Ten bosons on Haldane's sphere at 2l = 18 with softened Coulomb repulsion

N = 10 bosons share the 19 orbitals of one Landau level on a sphere, a finite shell with l = 9. That is the value 2l = 2 N − 2 of Laughlin's ν = 1/2 state. With n_m the number of pairs of angular momentum 2l − m (m even), and Haldane's pseudopotentials V_m as coefficients,
H = 0.5646 n₀ + 0.3324 n₂ + 0.2592 n₄ + 0.2233 n₆ + 0.2021 n₈ + 0.1884 n₁₀ + 0.1794 n₁₂ + 0.1736 n₁₄ + 0.1701 n₁₆ + 0.1687 n₁₈.
These are the rounded values for 1/√(r² + 1) (in units of e²/εℓ) in the n = 0 Landau level, with r the chord in magnetic lengths ℓ and radius √9. There is no neutralizing background. Bound the ground-state energy E.

Bounds are rounded outwards (lower ones down, upper ones up), and the certificate's constant down. Gaps come from the printed numbers, and the shares of the excess are rounded to sum to 100%.

The 10 numbers n_m ≥ 0 sum to 45. Spread evenly over the pair states they give 13.576, the mean energy of all 1.3×10⁷ states. The occupations 2000003000003000002 of the L_z orbitals give E ≤ 12.217. An unrestricted condensate (0.3 s) gives E ≤ 12.722. The best vector in 246,448 occupation states (19 s) gives E ≤ 11.016. Gaps to the best upper bound are given as shares of the 2.560 gained below that mean.

Minimizing ⟨H⟩ over mean n_m, under conditions that every state obeys, bounds E from below. The rank-k density multipole has the square G_k = 10 + 2 Σ R_k(m) n_m ≥ 0, where the 6j symbol in R_k(m) = 19(−1)^m{9 9 18−m; 9 9 k} makes it a polynomial in x = (18 − m)(19 − m)/180 − 1: R₁ = x, R₂ = (180 x² + x − 60)/119.
With G₁ alone, the minimum 10.168 has n₄ = 10/3 and n₆ = 125/3, where R₁ ≈ 0.167, −0.133 and G₁ = 0. Dually, with rounded multipliers, every V_m ≥ 0.2392 + 0.1197 R₁, and Σ R_k n_m ≥ −5, so E ≥ 45·0.2392 − 5·0.1197 ≥ 10.165.
With G₁ and G₂ alone, the minimum 10.699 has n₂ ≈ 0.107, n₄ ≈ 34.15 and n₁₈ ≈ 10.75, where R₂ ≈ −0.105, −0.461, 1.000 and G₁ = G₂ = 0. Dually, again with rounded multipliers, every V_m ≥ 0.2611 + 0.1515 R₁ + 0.0590 R₂, so E ≥ 45·0.2611 − 5·0.2105 ≥ 10.697.
With G₁, …, G₃ alone, the minimum 10.955 has n₂ ≈ 9.26, n₄ ≈ 17.39, n₁₀ ≈ 8.63 and n₁₂ = 447/46, where R₃ ≈ −0.440, −0.257, 0.371, 0.035 and G₁ = G₂ = G₃ = 0.
With G₁, …, G₄ alone, the minimum 10.958 has n₂ ≈ 9.44, n₄ ≈ 16.93, n₁₀ ≈ 10.93, n₁₂ ≈ 6.90 and n₁₈ ≈ 0.793, where R₄ ≈ −0.357, 0.259, −0.410, −0.336, 1.000 and G₁ = G₂ = G₃ = G₄ = 0.
Each row gives the bound, and the multipole that its minimum violates most, both from unrounded n_m.
conditions | E ≥ | gap | worst multipole | time
G_k, k ≤ 1 | 10.168 | 33% | G₂ = −33 | <1 ms
G_k, k ≤ 2 | 10.699 | 12% | G₇ = −34 | <1 ms
G_k, k ≤ 3 | 10.955 | 2.4% | G₄ = −1.2 | <1 ms
G_k, k ≤ 4 | 10.958 | 2.3% | G₇ = −2.0 | 1 ms
G_k, k ≤ 5 | 10.958 | 2.3% | G₇ = −2.0 | 1 ms
G_k, k ≤ 6 | 10.958 | 2.3% | G₇ = −2.0 | 1 ms
G_k, k ≤ 8 | 10.958 | 2.3% | all ≥ 0 | 2 ms
Onsager's choice, subtracting the potential's own multipole expansion, gives 10.774 (gap 9.5%).

A rounded certificate for the full linear program subtracts
0.07901 G₁ + 0.03755 G₂ + 0.01328 G₃ + 0.00266 G₄ + 0.00012 G₇
from H, leaving the constant −1.32620 and pair energies ≥ 0.27298. So E ≥ 45·0.27298 − 1.32620 ≥ 10.957. The best trial state's excess of 0.059 over that sits, by unrounded values, in G₃ (40%), G₄ (24%), G₂ (22%), n₆ (7%) and G₇ (4%), with the other 3% in smaller terms. The unrounded certificate, which isn't printed, proves the stronger 10.958.

In all, 10.958 ≤ E ≤ 11.016, with the lower bound from the unrounded certificate.

The mean n_m at each optimum, and the structure factor from all the unrounded n_m (uncertified):
m | x | spread evenly | linear program | best trial
0 | 0.90 | 8.76 | 0 | 0.01
2 | 0.51 | 7.82 | 9.45 | 12.43
4 | 0.17 | 6.87 | 16.90 | 7.56
6 | −0.13 | 5.92 | 0 | 6.62
8 | −0.39 | 4.97 | 0 | 5.85
10 | −0.60 | 4.03 | 11.48 | 4.79
12 | −0.77 | 3.08 | 5.38 | 3.61
14 | −0.89 | 2.13 | 1.26 | 2.48
16 | −0.97 | 1.18 | 0.53 | 1.38
18 | −1.00 | 0.24 | 0 | 0.28
G_k/10 for k = 1, …, 12, linear program: 0, 0, 0, 0, 2.77, 1.44, 0, 1.50, 2.04, 1.87, 2.31, 1.98.
Best trial: 0.00, 0.03, 0.18, 0.53, 1.08, 1.52, 1.70, 1.72, 1.66, 1.58, 1.53, 1.50.

Adding ⟨H⟩ ≤ 11.016 and extremizing each quantity proves that every ground state has ⟨n₀⟩ ≤ 0.63, 6.96 ≤ ⟨n₂⟩ ≤ 13.78, ⟨G₈⟩ ≤ 39.77 and G₁ ≤ 0.732. As L(L + 1) = 90 G₁, its angular momentum is L ≤ 7, out of a possible 90.